Ten impenetrable particles of unequal masses

Point particles of masses 6, 1, 1, 6, 1, 6, 1, 6, 1 and 6 keep that order in a hard box of length 1. H = −Σ(1/mᵢ)∂ᵢ², and ψ vanishes at every contact, so this is a billiard in a 10-simplex. Bound its ground energy E, in units of π².

Bounds are rounded outwards (lower ones down, upper ones up). Percentages come from the printed bounds.

Equal masses m are free fermions with E = 385/m, and adding mass lowers E, so 385/6 ≤ E ≤ 385.

Let s₀, …, s₁₀ be the gaps. Their product φ is positive, and its local energy Hφ/φ, whose minimum is a lower bound (Barta), is 1/(3s₀s₁) + 2/(s₁s₂) + 2/(s₂s₃) + 1/(3s₃s₄) + 2/(s₄s₅) + 1/(3s₅s₆) + 2/(s₆s₇) + 1/(3s₇s₈) + 2/(s₈s₉) + 1/(3s₉s₁₀). Apply AM–GM with the weights (4, 6, 7, 2, 8, 1, 8, 1, 7, 3)/47. The resulting monomial is least at s = (4, 10, 13, 9, 10, 9, 9, 9, 8, 10, 3)/94, so π²E ≥ 8×47³/(3³·4⁴·6⁸·7¹⁴·8²⁴·9³⁶·10³⁰·12²·13¹³·18³·24⁴)^(1/47), or E ≥ 119.4.

Dropping the kinetic energy of every (k + 1)-th particle turns it into a wall that may stand anywhere. A block between walls costs e/length², and by Hölder the blocks together cost at least (Σ∛e)³. Unequal blocks are triangles and tetrahedra, certified by finite elements. Their e and all cube roots are rounded down.

k | frozen particles | blocks' masses and e | cost
1 | 1, 3, 5, 7, 9 | (1) 1; (6) 1/6; (6) 1/6; (6) 1/6; (6) 1/6 | (1 + 0.550 + 0.550 + 0.550 + 0.550)³ ≥ 32.76
1 | 2, 4, 6, 8, 10 | (6) 1/6; (1) 1; (1) 1; (1) 1; (1) 1 | (0.550 + 1 + 1 + 1 + 1)³ ≥ 94.19
2 | 1, 4, 7, 10 | (1, 1) 5; (1, 6) 2.475; (6, 1) 2.475 | (1.709 + 1.352 + 1.352)³ ≥ 85.94
2 | 2, 5, 8 | (6) 1/6; (1, 6) 2.475; (6, 1) 2.475; (1, 6) 2.475 | (0.550 + 1.352 + 1.352 + 1.352)³ ≥ 97.71
2 | 3, 6, 9 | (6, 1) 2.475; (6, 1) 2.475; (1, 6) 2.475; (6) 1/6 | (1.352 + 1.352 + 1.352 + 0.550)³ ≥ 97.71
3 | 1, 5, 9 | (1, 1, 6) 8.718; (6, 1, 6) 4.941; (6) 1/6 | (2.058 + 1.703 + 0.550)³ ≥ 80.11
3 | 2, 6, 10 | (6) 1/6; (1, 6, 1) 9.806; (1, 6, 1) 9.806 | (0.550 + 2.140 + 2.140)³ ≥ 112.6
3 | 3, 7 | (6, 1) 2.475; (6, 1, 6) 4.941; (6, 1, 6) 4.941 | (1.352 + 1.703 + 1.703)³ ≥ 107.7
3 | 4, 8 | (6, 1, 1) 8.718; (1, 6, 1) 9.806; (1, 6) 2.475 | (2.058 + 2.140 + 1.352)³ ≥ 170.9

Each particle moves in k of its k + 1 rows, so E ≥ 32.76 + 94.19 ≥ 126.9, E ≥ (85.94 + 97.71 + 97.71)/2 ≥ 140.6 and E ≥ (80.11 + 112.6 + 107.7 + 170.9)/3 ≥ 157.1. From above, try Πsᵃ, with a power a for each gap.

gap | adjacent Σ1/m | a | Σ(1/m)/(2a − 1) | mean s
s₀ | 1/6 | 1 | 1/6 | 3/42.5 = 0.071
s₁ | 1/6 + 1 = 7/6 | 3/2 | 7/12 | 4/42.5 = 0.094
s₂ | 1 + 1 = 2 | 7/4 | 4/5 | 4.5/42.5 = 0.106
s₃ | 1 + 1/6 = 7/6 | 3/2 | 7/12 | 4/42.5 = 0.094
s₄ | 1/6 + 1 = 7/6 | 3/2 | 7/12 | 4/42.5 = 0.094
s₅ | 1 + 1/6 = 7/6 | 3/2 | 7/12 | 4/42.5 = 0.094
s₆ | 1/6 + 1 = 7/6 | 3/2 | 7/12 | 4/42.5 = 0.094
s₇ | 1 + 1/6 = 7/6 | 3/2 | 7/12 | 4/42.5 = 0.094
s₈ | 1/6 + 1 = 7/6 | 3/2 | 7/12 | 4/42.5 = 0.094
s₉ | 1 + 1/6 = 7/6 | 3/2 | 7/12 | 4/42.5 = 0.094
s₁₀ | 1/6 | 1 | 1/6 | 3/42.5 = 0.071

With Σ(2a + 1) = 42.5 and the fourth column's sum, Dirichlet's integral gives π²E ≤ 41.5×40.5×(29/5)/4. A polynomial factor improves on it:

degree | terms | E ≤ | excess over 170.9 | time
0 | 1 | 247.0 | 45% | 10 ms
1 | 11 | 238.4 | 39% | 10 ms
2 | 66 | 219.7 | 29% | 20 ms
3 | 286 | 213.1 | 25% | 0.2 s

So 170.9 ≤ E ≤ 213.1, where the lower bound is the cost of freezing particles 4 and 8, since each row is a bound by itself. The last trial state has the mean gaps (0.055, 0.098, 0.116, 0.098, 0.097, 0.097, 0.096, 0.096, 0.096, 0.096, 0.055).